A Delsarte–Yudin test of the matrices of AGL(1, 9) as a ground state of 1/(r² + 1)² on S⁶³

N = 72 classical particles lie on the unit sphere in ℝ⁶⁴, and r is the chord between two. The energy E sums 1/(r² + 1)² over all 2556 pairs, and E₀ is its minimum. The candidate is the maps z ↦ az + b of GF(9), a ≠ 0, as orthogonal 8×8 matrices on the vectors of zero sum, scaled to unit Frobenius norm.

Bounds are rounded outwards (lower ones down, upper ones up). Unlike other decimals, differences from a bound (also as percentages) use its printed value.

If g⁻¹g′ fixes j points, the inner product of g and g′ is (j − 1)/8. Besides the identity, the group has 8 elements with j = 0, 63 elements with j = 1.

With t = x·y = 1 − r²/2, a pair has f(t) = 1/(3 − 2t)². The zonal polynomials of S⁶³ are P₁ = t, P₂ = (64t² − 1)/63, P₃ = (22t³ − t)/21, … Decimals are calculated from unrounded values, and then rounded.
t | partners n | f | P₂ | P₃
−1/8 | 8 | 16/169 | 0 | 1/256
0 | 63 | 1/9 | −1/63 | 0
So E/N = ½ Σ n f = 1311/338. The candidate's structure factors S_k = 1 + Σ n P_k are S₁ = 0, S₂ = 0, S₃ = 33/32, so it's a 2-design. Any configuration's S_k are sums of squares, and for h = Σ c_k P_k,
2E/N = 72c₀ − h(1) + Σ n (f − h) + Σ_(k≥1) c_k S_k.
A bound needs h ≤ f and c₁, c₂, … ≥ 0.

Interpolating f at its own −1/8, −1/8, 0, 0 gives Newton coefficients 16/169, 256/2197, 2368/19773, 6400/59319, and h = 6727/59319 + (99868/652509) P₁ + (952/6591) P₂ + (22400/217503) P₃. It proves E₀/N ≥ 3.82559, and misses the candidate by (c₃S₃)/2 ≈ 0.0531.

In an ideal 2-design, the 71 partners would have Σt = −1, Σt² = 1/8. Radau quadrature puts them at −1 and the root of 80t + 1, with weights 0.11, 70.89. The divided differences of f at −1, −1/80, −1/80 are
order 0: 1/25, 1600/14641, 1600/14641
order 1: 5136/73205, 0.144505326
order 2: 0.0752872749
Newton's products expand as
t + 1 = 1 + P₁
(t + 1)(t + 1/80) = 9/320 + (81/80) P₁ + (63/64) P₂
So h = 0.112276597 + 0.146387508 P₁ + 0.0741109112 P₂. The slack f − h = (256/1771561)(t + 1)(t + 1/80)²(1084 − 521t)/(3/2 − t)² is nonnegative on [−1, 1). Hence E₀/N ≥ (72c₀ − h(1))/2 ≈ (72 × 0.112276597 − 0.332775016)/2, and
3.87556 ≤ E₀/N ≤ 3.87870.

These bounds differ by 0.00314, which is 2.1% of the 0.151 saved over random positions. Of the slack, 89.0% comes from t = −1/8 and 11.0% from t = 0.

Lower degrees give 3.8714 (degree 1, contacts at −0.014).